Ising model on the oblique lattice, with J₁, J₂, J₃, J₄ and J₅′

The infinite oblique lattice consists of the integer points (x, y), with metric R² = 3x² + 2xy + 4y². Each site has a spin σ = ±1, and H = Σ J σᵢσⱼ, counting each pair once, with couplings labelled by symmetry class.

class | R² | example | pairs per site
1 | 3 | (0,0) to (1,0) | 1
2 | 4 | (0,0) to (0,1) | 1
3 | 5 | (1,0) to (0,1) | 1
4 | 9 | (0,0) to (1,1) | 1
5′ | 12 | (0,0) to (2,0), a site at its midpoint | 1

Bound the ground-state energy per site, E₀, for (J₁, J₂, J₃, J₄, J₅′) = (4, 4, 1, 2, 1), (4, 1, −1, 2, 1), (−3, −3, 1, 1, 1) and (5, 1, 1, −3, 3).

With spatial averages C = ⟨σᵢσⱼ⟩, the energy per site is E = J₁C₁ + J₂C₂ + J₃C₃ + J₄C₄ + J₅′C₅′. An inequality that holds in every state of a small cluster can be averaged over all the cluster's symmetry images. That makes it a linear constraint on these moments in any configuration, periodic or not. Below, a, b, c, … are the values on a cluster's sites, in order, and brackets give the classes of their pairs. Each step adds a constraint that the last optimum violates, and minimizes E again. The steps were picked from a wider search, with the final certificate known.

For (4, 4, 1, 2, 1), E = 4C₁ + 4C₂ + C₃ + 2C₄ + C₅′. Term by term, E ≥ −12 at the moments (C₁, C₂, C₃, C₄, C₅′) = (−1, −1, −1, −1, −1).
On the triangle a (0,0), b (1,0), c (1,1) [ab in class 1; bc in 2; ac in 4], ⟨(a+b+c)²⟩ = 3 + 2C₁ + 2C₂ + 2C₄ ≥ 1, as the sum is odd, so L₁ = 1 + C₁ + C₂ + C₄ ≥ 0. It was −2 at the last optimum; now linear programming gives E ≥ −8 at (−1, −1, −1, 1, −1).
On the triangle a (0,0), b (1,0), c (0,1) [ab in 1; ac in 2; bc in 3], (a+b+c)² ≥ 1 gives L₂ = 1 + C₁ + C₂ + C₃ ≥ 0. It was −2; now E ≥ −6 at (−1, −1, 1, 1, −1).
On (0,0), (2,0), (1,1) [bc in 3; ac in 4; ab in 5′], (a+b−c)² ≥ 1 gives L₃ = 1 − C₃ − C₄ + C₅′ ≥ 0. It was −2; now E ≥ −5 at (−1, 0, 0, 0, −1).
The certificate is E + 5 = (5/2)L₁ + (3/2)L₂ + (1/2)L₃ + (1/2)(1 + C₅′), in which no term is negative. From above, a search of periodic cells suggests σ = −1 only where x + 2y ≡ 0, 1 mod 4 (4-site cell). Per cell 2 of 4, 4 of 4, 2 of 4, 2 of 4 and 4 of 4 pairs are antiparallel, and the moments are (0, −1, 0, 0, −1), so E₀ = −5.
Relative to the ordering energy (a uniformly random configuration’s energy minus this one’s), 5, the gap went 140%, 60%, 20%, 0, and dropping one constraint reopens it to 100% (L₁), 60% (L₂) or 20% (L₃). The simpler choice of σ = −1 only where x + y ≡ 0 mod 2 (2-site cell) has moments (−1, −1, 1, 1, 1), so the certificate's nonzero term is 1 + C₅′ = 2, and it lies (1/2)·2 = 1 above the lower bound.

For (4, 1, −1, 2, 1), E = 4C₁ + C₂ − C₃ + 2C₄ + C₅′. With L₁ to L₃, E ≥ −7 at (−1, 1, 1, −1, −1).
On the sites of L₂, (a+b−c)² ≥ 1 gives L₄ = 1 + C₁ − C₂ − C₃ ≥ 0. It was −2; now E ≥ −5 at (−1, 0, 0, 0, −1).
On (0,0), (1,0), (2,0) [ab, bc in 1; ac in 5′], (a+b+c)² ≥ 1 gives L₅ = 1 + 2C₁ + C₅′ ≥ 0. It was −2; now E ≥ −4 at (0, 0, 1, −1, −1).
The certificate is E + 4 = 2L₁ + L₄ + (1/2)L₅ + (1/2)(1 + C₅′). Take σ = −1 only where x + y ≡ 0, 1 mod 4 (4-site cell). Per cell 2 of 4, 2 of 4, 0 of 4, 4 of 4 and 4 of 4 pairs are antiparallel, which matches the optimum, so E₀ = −4.
Relative to the ordering energy, 4, the gap went 75%, 25%, 0, and dropping one constraint reopens it to 75% (L₁), 25% (L₄) or 25% (L₅). For general couplings the multipliers are (J₂ − J₃ + J₄)/2 on L₁, (J₂ − J₃ − J₄)/2 on L₃, (J₄ − J₂ − J₃)/2 on L₄, (J₁ + J₃ − J₄)/2 on L₅ and (2J₄ + 2J₅′ − J₁ − J₂)/2 on (1 + C₅′). Varying J₄ alone, the proof holds for 3/2 ≤ J₄ ≤ 2. Below 3/2 the structure is beaten by σ = −1 only where x + y ≡ 0 mod 2 (2-site cell), with moments (−1, −1, 1, 1, 1).

For (−3, −3, 1, 1, 1), E = −3C₁ − 3C₂ + C₃ + C₄ + C₅′. With L₁ to L₅, E ≥ −9 at (1, 1, −1, −1, −1).
On the sites of L₁, (a−b+c)² ≥ 1 gives L₆ = 1 − C₁ − C₂ + C₄ ≥ 0. It was −2; now E ≥ −7 at (1, 1, −1, 1, −1).
On the sites of L₂, (b+c−a)² ≥ 1 gives L₇ = 1 − C₁ − C₂ + C₃ ≥ 0. It was −2; now E ≥ −4 at (1, 0, 0, 0, −1).
The certificate is E + 4 = (1/2)L₃ + (3/2)L₆ + (3/2)L₇ + (1/2)(1 + C₅′). Take σ = −1 only where x ≡ 0, 1 mod 4 (4-site cell). Per cell 2 of 4, 0 of 4, 2 of 4, 2 of 4 and 4 of 4 pairs are antiparallel, and the moments are (0, 1, 0, 0, −1), so E₀ = −4.
Relative to the ordering energy, 4, the gap went 125%, 75%, 0, and dropping one constraint reopens it to 25% (L₃), 75% (L₆) or 75% (L₇). The simpler choice of σ = +1 everywhere has moments (1, 1, 1, 1, 1), so the certificate's nonzero term is 1 + C₅′ = 2, and it lies (1/2)·2 = 1 above the lower bound.

For (5, 1, 1, −3, 3), E = 5C₁ + C₂ + C₃ − 3C₄ + 3C₅′. With L₁ to L₇, E ≥ −7 at (0, 0, −1, 1, −1).
The certificate is E + 7 = L₂ + 2L₅ + 3(1 − C₄) + (1 + C₅′). Take σ = −1 only where x − y ≡ 0, 1 mod 4 (4-site cell). Per cell 2 of 4, 2 of 4, 4 of 4, 0 of 4 and 4 of 4 pairs are antiparallel, which matches the optimum, so E₀ = −7.
Relative to the ordering energy, 7, dropping one constraint reopens the gap to 14% (L₂) or 57% (L₅). For general couplings the multipliers are J₂ on L₂, J₂ − J₃ on L₃, (J₁ − J₂)/2 on L₅, J₃ − J₂ − J₄ on (1 − C₄) and (2J₃ + 2J₅′ − J₁ − J₂)/2 on (1 + C₅′). Varying J₃ alone, the proof holds for 0 ≤ J₃ ≤ 1. Below 0 the structure is beaten by σ = −1 only where x + y ≡ 0 mod 2 (2-site cell), with moments (−1, −1, 1, 1, 1).

The searches whose results were kept took 0.3 s.